Overlapping pair projectors on a tree of six sites

Each site has d states, and Pᵢⱼ projects two sites on the pair state (i,j) = Σₖ|kk⟩/√d. Enclose the lowest eigenvalue E₀ of
  (a) H = −4P₁₂ − P₂₃ − P₃₄ − P₃₅ − 4P₅₆, with d = 4
  (b) H = −3P₁₂ − 4P₂₃ − 4P₃₄ − 4P₃₅ − 3P₅₆, with d = 5
  (c) H = −P₁₂ − P₂₃ − 4P₃₄ − 2P₃₅ − 4P₅₆, with d = 5
  (d) H = −2P₁₂ − P₂₃ − 2P₃₄ − P₃₅ − 2P₅₆, with d = 3

Bounds, including intermediate ones, are rounded outwards (lower ones down, upper ones up). Percentages come from the rounded numbers as printed.

(a) Giving each term its own lowest eigenvalue, E₀ ≥ −11. Two projectors that share a site obey PP′P = P/d², so their ranges overlap by 1/d. Divide each bond's coupling into weights w for its two ends. Around one site, Σ wP is then at most the top eigenvalue of the Gram matrix with diagonal w and other entries √(ww′)/d. That matrix is diagonal plus rank one, so a number λ, no less than any w, is at least that eigenvalue if Σ w/(dλ − (d − 1)w) ≤ 1. Split −H into the left sides of
  4P₁₂ + P₂₃ ≤ 4.09, as 4/4.36 + 1/13.36 ≤ 0.9923
  P₃₄ ≤ 1
  P₃₅ + 4P₅₆ ≤ 4.09, as 1/13.36 + 4/4.36 ≤ 0.9923
So E₀ ≥ −9.18.

For an upper bound, take 4a + b with a = (1,2)(3,4)(5,6), b = (1,2)(3,5)(4,6). Two such products, drawn together, form loops, and overlap by d^(loops − pairs). Pᵢⱼ multiplies that by 1 if i and j are an odd number of steps apart on a loop, by 1/d if an even number, and by 1/d² if on different loops. So
  ⟨a|H|a⟩ = −(9 + 2/16) = −73/8
  ⟨a|b⟩ = 1/4, ⟨a|H|b⟩ = −(1/4)(10 + 1/16) = −161/64
  ⟨b|H|b⟩ = −(5 + 6/16) = −43/8
and ⟨H⟩ = [16·(−73/8) + 8·(−161/64) − 43/8]/[16 + 8·(1/4) + 1] = −343/38 ≤ −9.0263.

Hence −9.18 ≤ E₀ ≤ −9.0263, a gap of 1.8% of the trial energy's depth below the spectrum's mean (at −11/16). Numerically (uncertified) E₀ ≈ −9.1533, so the upper bound has 83% of the slack.

(b) Term by term, E₀ ≥ −18. Split −H into the left sides of
  3P₁₂ + 2P₂₃ ≤ 3.2, as 3/4 + 2/8 = 1
  2P₂₃ + 4P₃₄ + 2P₃₅ ≤ 4.34, as 2/13.7 + 4/5.7 + 2/13.7 ≤ 0.9938
  2P₃₅ + 3P₅₆ ≤ 3.2, as 2/8 + 3/4 = 1
So E₀ ≥ −10.74.

For an upper bound, take 4a + b + c with a = (1,2)(3,4)(5,6), b = (1,2)(3,5)(4,6), c = (1,4)(2,3)(5,6). So
  ⟨a|H|a⟩ = −(10 + 8/25) = −258/25
  ⟨a|b⟩ = 1/5, ⟨a|H|b⟩ = −(1/5)(14 + 4/25) = −354/125
  ⟨a|c⟩ = 1/5, ⟨a|H|c⟩ = −(1/5)(14 + 4/25) = −354/125
  ⟨b|H|b⟩ = −(7 + 11/25) = −186/25
  ⟨b|c⟩ = 1/25, ⟨b|H|c⟩ = −(1/25)(18) = −18/25
  ⟨c|H|c⟩ = −(7 + 11/25) = −186/25
and ⟨H⟩ = [16·(−258/25) + 8·(−354/125) + 8·(−354/125) − 186/25 + 2·(−18/25) − 186/25]/[16 + 8·(1/5) + 8·(1/5) + 1 + 2·(1/25) + 1] = −7086/665 ≤ −10.6556.

Hence −10.74 ≤ E₀ ≤ −10.6556, a gap of 0.85% of the trial energy's depth below the spectrum's mean (at −18/25).

(c) Term by term, E₀ ≥ −12. Split −H into the left sides of
  P₁₂ ≤ 1
  P₂₃ + 4P₃₄ + P₃₅ ≤ 4.11, as 1/16.55 + 4/4.55 + 1/16.55 ≤ 1.0000
  P₃₅ + 4P₅₆ ≤ 4.06, as 1/16.3 + 4/4.3 ≤ 0.9916
So E₀ ≥ −9.17.

For an upper bound, take 4a + b with a = (1,2)(3,4)(5,6), b = (1,4)(2,3)(5,6). So
  ⟨a|H|a⟩ = −(9 + 3/25) = −228/25
  ⟨a|b⟩ = 1/5, ⟨a|H|b⟩ = −(1/5)(10 + 2/25) = −252/125
  ⟨b|H|b⟩ = −(5 + 7/25) = −132/25
and ⟨H⟩ = [16·(−228/25) + 8·(−252/125) − 132/25]/[16 + 8·(1/5) + 1] = −6972/775 ≤ −8.9961.

Hence −9.17 ≤ E₀ ≤ −8.9961, a gap of 2.0% of the trial energy's depth below the spectrum's mean (at −12/25).

(d) Term by term, E₀ ≥ −8. Split −H into the left sides of
  2P₁₂ + (1/2)P₂₃ ≤ 2.08, as 2/2.24 + 0.5/5.24 ≤ 0.9883
  (1/2)P₂₃ + 2P₃₄ + (1/2)P₃₅ ≤ 2.15, as 0.5/5.45 + 2/2.45 + 0.5/5.45 ≤ 0.9999
  (1/2)P₃₅ + 2P₅₆ ≤ 2.08, as 0.5/5.24 + 2/2.24 ≤ 0.9883
So E₀ ≥ −6.31.

For an upper bound, take 4a + b with a = (1,2)(3,4)(5,6), b = (1,2)(3,5)(4,6). So
  ⟨a|H|a⟩ = −(6 + 2/9) = −56/9
  ⟨a|b⟩ = 1/3, ⟨a|H|b⟩ = −(1/3)(7 + 1/9) = −64/27
  ⟨b|H|b⟩ = −(3 + 5/9) = −32/9
and ⟨H⟩ = [16·(−56/9) + 8·(−64/27) − 32/9]/[16 + 8·(1/3) + 1] = −3296/531 ≤ −6.2071.

Hence −6.31 ≤ E₀ ≤ −6.2071, a gap of 1.9% of the trial energy's depth below the spectrum's mean (at −8/9). Numerically E₀ ≈ −6.2827, so the upper bound has 73% of the slack.